The 5gπ level of ClLi¹⁹⁺ at R = 0.8 bohr

An electron in ℝ³ has H = −½Δ − 17/r_A − 3/r_B in atomic units, with A and B fixed 0.8 apart. In ξ = (r_A+r_B)/0.8 and η = (r_B−r_A)/0.8, 5gπ has axial angular momentum m = 1, no node in ξ and 3 nodes in η. We enclose the 5gπ eigenvalue E.

Bounds are rounded outwards (lower ones down, upper ones up). Gaps and percentages come from the printed numbers, unless stated otherwise.

At R = 0 the level is the 5g state of charge 20, at −8. 2pπ, 3dπ, 4fπ and 5gπ never cross, so at large R they end at −289/8 (n = 2 on A), −289/18 (n = 3 on A), −289/32 (n = 4 on A) and −289/50 (n = 5 on A), 5gπ with parabolic numbers n₁ = 0, n₂ = 3. The united-atom series −8 − (2312/5775)R² estimates −8.2562, without proof.

With E = −(25/8)p², 2r_Ar_B(H−E) splits into
X = −∂(ξ²−1)∂ + 1/(ξ²−1) + p²(ξ²−1) − 16ξ on ξ > 1 and Y = −∂(1−η²)∂ + 1/(1−η²) + p²(1−η²) − 11.2η on |η| < 1.
Let α be X's lowest eigenvalue, and β Y's fourth. Both grow with p, and they cancel at the p of 5gπ. So any p and λ with α ≥ λ ≥ −β prove E ≥ −(25/8)p², and the reverse inequalities prove the reverse.

For a lower bound take p = 1.635 and λ = −22, and put ν = 16/2p = 1600/327 and x = 3.27(ξ−1). Expand in Laguerre functions, f = √x e^(−x/2) Σ cₖLₖ⁽¹⁾(x), whose squared norms go as the binomials C(k+1,1). X is the diagonal 6.54(k+1) − ν(ν−1) − 16, plus D†D with D = x d/dx + x/2 − 1273/327, minus 1.635/(x+6.54). D†D is a sum of squares that link neighbouring k. The last term is −1/4 plus more squares, since f²x/(x+6.54) is the minimum of (f−d)² + xd²/6.54 over a second series d with coefficients dₖ. Dropping the squares that reach k ≥ 3 can only lower X + 22. It leaves a diagonal tail ≥ 12.8 and this form, exact in the proof and rounded here:
−6.758c₀² − 0.4363c₁² + 18.97c₂² + (3.393c₀ + 2c₁)² + 2(2.393c₁ + 3c₂)² + 0.25(c₀ − d₀)² + 0.5(c₁ − d₁)² + 0.75(c₂ − d₂)² + 0.07645(d₀ − d₁)² + 0.2294(d₁ − d₂)².
Gaussian elimination, here and below on the exact form, gives the pivots 0.326 (d₀), 4.81 (c₀), 0.787 (d₁), 5.73 (c₁), 0.910 (d₂), 1.50 (c₂). Each negative one counts an eigenvalue under λ, and with no negative pivot, α ≥ −22.

On series Σ (2l+1)uₗPₗ⁽¹⁾(η) of associated Legendre functions, Y − 22 has the form Σ C(l+1,2)[(2l+1)(l²+l−33.2)uₗ² + 11.2(l+2)(uₗ−uₗ₊₁)² + 2.673225(l+2)(l+3)(uₗ−uₗ₊₂)²/(2l+3)]. Dropping the squares that reach l ≥ 8 leaves a tail ≥ 38.8 and this symmetric 7×7 band matrix:
l | diagonal | to l+1 | to l+2 | pivot
1 | −53.58 | −33.6 | −6.416 | −53.6
2 | −217.1 | −134.4 | −22.91 | −196
3 | −360.1 | −336 | −53.46 | −273
4 | −55.02 | −672 | −102.1 | 325
5 | 1546 | −1176 | −172.7 | 415
6 | 5562 | −1882 | – | 1028
7 | 11630 | – | – | 5721
With 3 negative pivots, β ≥ 22 and E ≥ −(25/8)(1.635)² ≥ −8.36.

For an upper bound keep every square, but set the coefficients with k ≥ 3 or l ≥ 8 to zero, which can only raise α and β. At p = 1.62, λ = −22.1 and ν = 400/81, X + 22.1 gives
−7.118c₀² − 1.277c₁² + 17.53c₂² + (3.438c₀ + 2c₁)² + 2(2.438c₁ + 3c₂)² + 3(1.438c₂)² + 0.25(c₀ − d₀)² + 0.5(c₁ − d₁)² + 0.75(c₂ − d₂)² + 0.07716(d₀ − d₁)² + 0.2315(d₁ − d₂)² + 0.4630d₂²,
which is about −2.0 at (d₀, c₀, d₁, c₁, d₂, c₂) = (6, 9, −3, −6, 1, 2), so α < −22.1. Y − 22.1 gives Σ C(l+1,2)[(2l+1)(l²+l−33.3)uₗ² + 11.2(l+2)(uₗ−uₗ₊₁)² + 2.6244(l+2)(l+3)(uₗ−uₗ₊₂)²/(2l+3)]:
l | diagonal | to l+1 | to l+2 | pivot
1 | −54.00 | −33.6 | −6.299 | −54.0
2 | −219.0 | −134.4 | −22.49 | −198
3 | −365.4 | −336 | −52.49 | −279
4 | −66.30 | −672 | −100.2 | 306
5 | 1526 | −1176 | −169.6 | 315
6 | 5797 | −1882 | – | −251
7 | 14797 | – | – | 42145
With 4 negative pivots, β < 22.1 and E < −8.20.

Keeping N Laguerre and L Legendre terms, and tuning p, gives these bounds on E. The spreads are the distances between the two bounds on α, and on β, at the true p.
N | L | α spread | β spread | lower | upper | gap/(−E) | time
0 | 0 | – | – | −27.9 | none | – | 7 ms
2 | 5 | 3 | 2 | −9.78 | −7.52 | 27% | 8 ms
3 | 7 | 0.2 | 0.03 | −8.315 | −8.228 | 1.1% | 9 ms
4 | 9 | 0.0006 | 3×10⁻⁵ | −8.26280 | −8.26253 | 0.0033% | 8 ms
5 | 9 | 3×10⁻⁶ | 3×10⁻⁵ | −8.262674 | −8.262659 | 0.00018% | 9 ms
5 | 11 | 3×10⁻⁶ | 7×10⁻⁹ | −8.2626613 | −8.2626601 | 1.5×10⁻⁵% | 7 ms
6 | 11 | 6×10⁻⁸ | 7×10⁻⁹ | −8.262660754 | −8.262660725 | 3.5×10⁻⁷% | 9 ms
The first row, with no squares, solves 4p + 8/p − 64/p² = 7.45. With long cuts but one whole group of squares omitted, the bound is −17.9 without 11.2(1−η) (117% too low), −11.1 without D†D (34% too low), −8.91 without p²(1−η²) (7.8% too low) and −8.307 without the differences of the dₖ (0.54% too low). The estimate −8.2562 was 0.078% too high.

Uncertified, the eigenfunctions of X and Y for 5gπ have ⟨ξ⟩ = 2.745, ⟨ξ²⟩ = 8.288, ⟨η⟩ = −0.121 and ⟨η²⟩ = 0.477. So ⟨1/r_A⟩ = (5/2)(2.745 − 0.121)/(8.288 − 0.477) = 0.840, ⟨1/r_B⟩ = (5/2)(2.745 + 0.121)/(8.288 − 0.477) = 0.917. Their unrounded values give ⟨−½Δ⟩ = 8.77 and, by the virial theorem, dE/dR = −0.63.

Changing the number of η nodes from 3, cuts that reach a gap of 0.01% before rounding give:
level | ξ, η nodes | p | N | L | E
2pπ | 0, 0 | 3.6 | 2 | 8 | [−39.773, −39.770]
3dπ | 0, 1 | 2.6 | 3 | 8 | [−20.416, −20.414]
4fπ | 0, 2 | 2.0 | 4 | 8 | [−12.972, −12.971]
5gπ | 0, 3 | 1.6 | 4 | 8 | [−8.2633, −8.2625]
6hπ | 0, 4 | 1.3 | 5 | 9 | [−5.6439, −5.6437]